Which solvable potential comes closest to a Coulomb-plus-two-thirds-power potential for bottomonium?

In the continuum in three dimensions, H = −0.2∇² + V(r), in GeV and GeV⁻¹, for two quarks of mass 5, with V(r) = −0.4/r + 0.4r^(2/3). With n radial nodes, bound the levels (n = 0, ℓ = 0), (n = 0, ℓ = 1), (n = 1, ℓ = 0) and (n = 1, ℓ = 1) by pointwise comparison with solvable potentials. Errors, in brackets, are relative to the kinetic energy.

Bounds are rounded outwards (lower ones down, upper ones up). Errors and the gap come from the printed numbers.

Let U be V plus the centrifugal term. If U − W ≥ c everywhere, min–max puts each level above c plus W's level, and U − W ≤ c puts it below. Each c is proved in interval arithmetic, for rounded parameters. Only some of the forms tried are listed. On each side the last is the best, leaving aside any that barely improves on a simpler one. Errors are measured from the middle of the node count's interval.

For n = 0, ℓ = 0, U = −0.4/r + 0.4r^(2/3), and a validated node count gives 0.2277 < E < 0.2278, with a kinetic energy near 0.414.
- The Coulomb form, W = 0.2[s(s − 1)/r² − b/r], has the level 0.2[−b²/(2n + 2s)²]. With s = 1 and b = 2.78: W = −0.556/r and U − W ≥ 0.5379, tightest at r ≈ 0.72. Adding 0.2[−(2.78/2)²] ≈ −0.3864 gives E ≥ 0.151 (19%).
- From below, the search found no gain from moving s away from 1 in the Coulomb form.
- The oscillator form, W = 0.2[s(s − 1)/r² + b²r²], has the level 0.2[b(4n + 2s + 1)]. With s = 1 and b = 1.05: W = 0.2205r² and U − W ≤ −0.1991, tightest at r ≈ 1.2. Adding 0.2[1.05·3] ≈ 0.6300 gives E ≤ 0.431 (49%).
- The trigonometric Rosen–Morse form, W = 0.2[s(s − 1)α²/sin²(αr) − bα cot(αr)], has the level 0.2[−b²/(2n + 2s)² + α²(n + s)²] inside a wall at π/α. With α = 0.93, s = 1.05 and b = 2.47: W = 0.00908145/sin²(0.93r) − 0.45942 cot(0.93r) and U − W ≤ 0.3323, tightest at r ≈ 1.3. Adding 0.2[0.9765² − (2.47/2.1)²] ≈ −0.0860 gives E ≤ 0.247 (4.6%).
- From above, the search found no gain from moving s away from 1 in the oscillator form.
The gap is 23%. This is how far the two best curves lie from U:
r | 0.21 | 0.48 | 0.91 | 1.5 | 2.3
probability inside r | 2% | 15% | 50% | 84% | 98%
Coulomb, below | 0.346 | 0.032 | 0.009 | 0.090 | 0.227
trigonometric Rosen–Morse, above | 0.014 | 0.009 | 0.006 | 0.003 | 0.115

For n = 0, ℓ = 1, U = −0.4/r + 0.4r^(2/3) + 0.4/r², and a validated node count gives 0.67150 < E < 0.67151, with a kinetic energy near 0.325.
- Coulomb, with s = 2 and b = 4.99: W = 0.4/r² − 0.998/r and U − W ≥ 0.9208, tightest at r ≈ 1.6. Adding 0.2[−(4.99/4)²] ≈ −0.3113 gives E ≥ 0.609 (19%).
- The Pöschl–Teller form, W = 0.2[α²s(s − 1)/sinh²(αr) − α²b(b + 1) sech²(αr)], has the level 0.2[−α²(b − s − 2n)²] if b > s + 2n. With α = 0.42, s = 1.61 and b = 4.55: W = 0.034648488/sinh²(0.42r) − 0.8909082 sech²(0.42r) and U − W ≥ 0.9648, tightest at r ≈ 0.96 and 2.4. Adding 0.2[−(0.42·2.94)²] ≈ −0.3049 gives E ≥ 0.659 (3.8%).
- Oscillator, with s = 2 and b = 0.63: W = 0.4/r² + 0.07938r² and U − W ≤ 0.1175, tightest at r ≈ 2.0. Adding 0.2[0.63·5] ≈ 0.6300 gives E ≤ 0.748 (24%).
- Trigonometric Rosen–Morse, with α = 0.51, s = 2.27 and b = 4.67: W = 0.149968458/sin²(0.51r) − 0.47634 cot(0.51r) and U − W ≤ 0.62243, tightest at r ≈ 0.96 and 2.4. Adding 0.2[1.1577² − (4.67/4.54)²] ≈ 0.05644 gives E ≤ 0.6789 (2.3%).

For n = 1, ℓ = 0, U = −0.4/r + 0.4r^(2/3), and a validated node count gives 0.7791 < E < 0.7792, with a kinetic energy near 0.367.
- Coulomb, with s = 1 and b = 4.98: W = −0.996/r and U − W ≥ 0.9196, tightest at r ≈ 1.6. Adding 0.2[−(4.98/4)²] ≈ −0.3100 gives E ≥ 0.609 (46%).
- Pöschl–Teller, with α = 0.68, s = 0.67 and b = 3.66: W = −0.020447328/sinh²(0.68r) − 1.577301888 sech²(0.68r) and U − W ≥ 0.7768, tightest at r ≈ 0.22 and 2.5. Adding 0.2[−(0.68·0.99)²] ≈ −0.0906 gives E ≥ 0.686 (25%).
- Oscillator, with s = 1 and b = 0.478: W = 0.0456968r² and U − W ≤ 0.2944, tightest at r ≈ 2.7. Adding 0.2[0.478·7] ≈ 0.6692 gives E ≤ 0.964 (50%).
- Trigonometric Rosen–Morse, with α = 0.58, s = 1.19 and b = 3.43: W = 0.015212008/sin²(0.58r) − 0.39788 cot(0.58r) and U − W ≤ 0.6157, tightest at r ≈ 0.37 and 2.9. Adding 0.2[1.2702² − (3.43/4.38)²] ≈ 0.2000 gives E ≤ 0.816 (10%).

For n = 1, ℓ = 1, U = −0.4/r + 0.4r^(2/3) + 0.4/r², and a validated node count gives 1.0152 < E < 1.0153, with a kinetic energy near 0.365.
- Coulomb, with s = 2 and b = 7.64: W = 0.4/r² − 1.528/r and U − W ≥ 1.1869, tightest at r ≈ 2.4. Adding 0.2[−(7.64/6)²] ≈ −0.3243 gives E ≥ 0.862 (42%).
- Pöschl–Teller, with α = 0.3, s = 1.56 and b = 7.48: W = 0.0157248/sinh²(0.3r) − 1.1417472 sech²(0.3r) and U − W ≥ 1.2729, tightest at r ≈ 0.92 and 3.8. Adding 0.2[−(0.3·3.92)²] ≈ −0.2766 gives E ≥ 0.996 (5.3%).
- Oscillator, with s = 2 and b = 0.399: W = 0.4/r² + 0.0318402r² and U − W ≤ 0.4189, tightest at r ≈ 3.4. Adding 0.2[0.399·9] ≈ 0.7182 gives E ≤ 1.138 (34%).
- Trigonometric Rosen–Morse, with α = 0.38, s = 2.5 and b = 6.5: W = 0.1083/sin²(0.38r) − 0.494 cot(0.38r) and U − W ≤ 0.8497, tightest at r ≈ 1.0 and 3.9. Adding 0.2[1.33² − (6.5/7)²] ≈ 0.18133 gives E ≤ 1.032 (4.6%).

By these comparisons, the step from (n = 0, ℓ = 1) up to (n = 1, ℓ = 0) is between 0.007 and 0.16, which proves their order.